Free energy of a spin-1/2 Heisenberg cluster on a ring of 12

Quantum spins a, b, c, d, e, f, g, h, i, j, k, l of size 1/2 have H = ΣJ S·S′ = a·b + a·l + b·c + c·d + d·e + e·f + f·g + g·h + h·i + i·j + j·k + k·l. With ħ and Boltzmann's constant 1, bound F = −T ln Z at T = 1.

Bounds are rounded outwards (lower ones down, upper ones up), and the gaps between them come from the printed numbers.

There are 2¹² = 4096 states. With X = S(S + 1) = 3/4, the means mₙ of Hⁿ over them are m₁ = 0, m₂ = ΣJ²XX′/3 = (12×(3/4)²)/3 = 9/4 and, with no triangles, m₃ = −ΣJ³XX′/6 = −(12×(3/4)²)/6 = −9/8. Exact integer traces give the next ones as 441/32, −675/32, 4401/32, −48069/128.

Adding angular momenta, b·(a + c) ≥ −1, l·(a + k) ≥ −1, d·(c + e) ≥ −1, f·(e + g) ≥ −1, h·(g + i) ≥ −1 and j·(i + k) ≥ −1, so H ≥ −6. Parallel spins give the ceiling 3.

Z/4096 is the mean over the spectrum of φ(x) = exp(−x), whose derivatives alternate in sign. A Gauss, Radau or Lobatto rule replaces the spectrum by a few weighted nodes with the same first K moments. It fixes none, one or both of those two ends as nodes, and the others are the roots of an orthogonal polynomial. By Hermite's remainder it overestimates Z if it has a node at −6, and otherwise underestimates it.
K = 2: Radau gives (1/17) φ(−6) + (16/17) φ(3/8) ≈ 23.73 + 0.65, so F ≥ −11.512.
   Radau gives (4/5) φ(−3/4) + (1/5) φ(3) ≈ 1.694 + 0.010, so F ≤ −8.850.
K = 3: Lobatto gives (11/474) φ(−6) + 0.8314 φ(−5/14) + (41/282) φ(3) ≈ 9.36 + 1.19 + 0.01, so F ≥ −10.675.
   Gauss, from the roots of 4x² + 2x − 9, gives 0.4178 φ((−1 − √37)/4) + 0.5822 φ((−1 + √37)/4) ≈ 2.455 + 0.163, so F ≤ −9.280.
K = 4: Radau, from the roots of 328x² − 68x − 651, gives (29/3855) φ(−6) + 0.5167 φ(−1.309) + 0.4758 φ(1.516) ≈ 3.035 + 1.913 + 0.104, so F ≥ −9.938.
   Radau, from the roots of 88x² + 160x − 111, gives 0.2493 φ(−2.354) + 0.67575 φ(0.5358) + (29/387) φ(3) ≈ 2.625 + 0.395 + 0.004, so F ≤ −9.424.
K = 5: Lobatto, from the roots of 5592x² + 5924x − 8569, gives 0.003535 φ(−6) + 0.34144 φ(−1.8761) + 0.5969 φ(0.8168) + 0.05808 φ(3) ≈ 1.426 + 2.229 + 0.264 + 0.003, so F ≥ −9.685.
   Gauss, from the roots of 232x³ + 332x² − 1255x − 486, gives 0.1192 φ(−3.001) + 0.5859 φ(−0.3614) + 0.2949 φ(1.931) ≈ 2.397 + 0.841 + 0.043, so F ≤ −9.505.
K = 6: Radau, from the roots of x³ + 0.4429x² − 5.205x − 0.1336, gives 0.0015512 φ(−6) + 0.1868 φ(−2.502) + 0.57588 φ(−0.02562) + 0.23575 φ(2.085) ≈ 0.626 + 2.280 + 0.591 + 0.029, so F ≥ −9.578.
   Radau, from the roots of x³ + 3.08053x² − 2.41039x − 4.17545, gives 0.066370 φ(−3.4284) + 0.46644 φ(−0.9433) + 0.42954 φ(1.291) + 0.037646 φ(3) ≈ 2.046 + 1.198 + 0.118 + 0.002, so F ≤ −9.530.

Twenty traces took 25 s. Gaps are relative to −T ln 4096 − F, which is 1.23 at the last row's midpoint, and K = 11 is skipped.
K | F ≥ | F ≤ | gap
6 | −9.578 | −9.530 | 3.9%
7 | −9.554 | −9.541 | 1.1%
8 | −9.5465 | −9.5437 | 0.23%
9 | −9.54508 | −9.54446 | 0.050%
10 | −9.54474 | −9.54461 | 0.011%
12 | −9.5446611 | −9.5446576 | 0.00028%
13 | −9.54465922 | −9.54465868 | 4.4×10⁻⁵%
For the lower bound at K = 6, the bond-by-bond floor −9 gives −9.693, and the floor −5.39 from a certified diagonalization gives −9.567.

The susceptibility has χT = tr M²e^(−H/T)/Z, with M = ΣSᶻ. The same rules bound that trace, on the spectrum weighted by M², and it is divided by the opposite bound on Z. The mean of M² over all states is ΣX/3 = 3, that of M²H is (2/9)ΣJXX′ = 3/2, and higher powers of H give 27/4, 6, 1137/32, 1611/64. With K = 12:
T | F ≥ | F ≤ | χT ≥ | χT ≤
4 | −33.563 | −33.562 | 2.627 | 2.628
2 | −17.236 | −17.235 | 2.267 | 2.268
1 | −9.545 | −9.544 | 1.638 | 1.639
1/2 | −6.465 | −6.461 | 0.85 | 0.88
1/4 | −5.72 | −5.54 | 0.17 | 1.05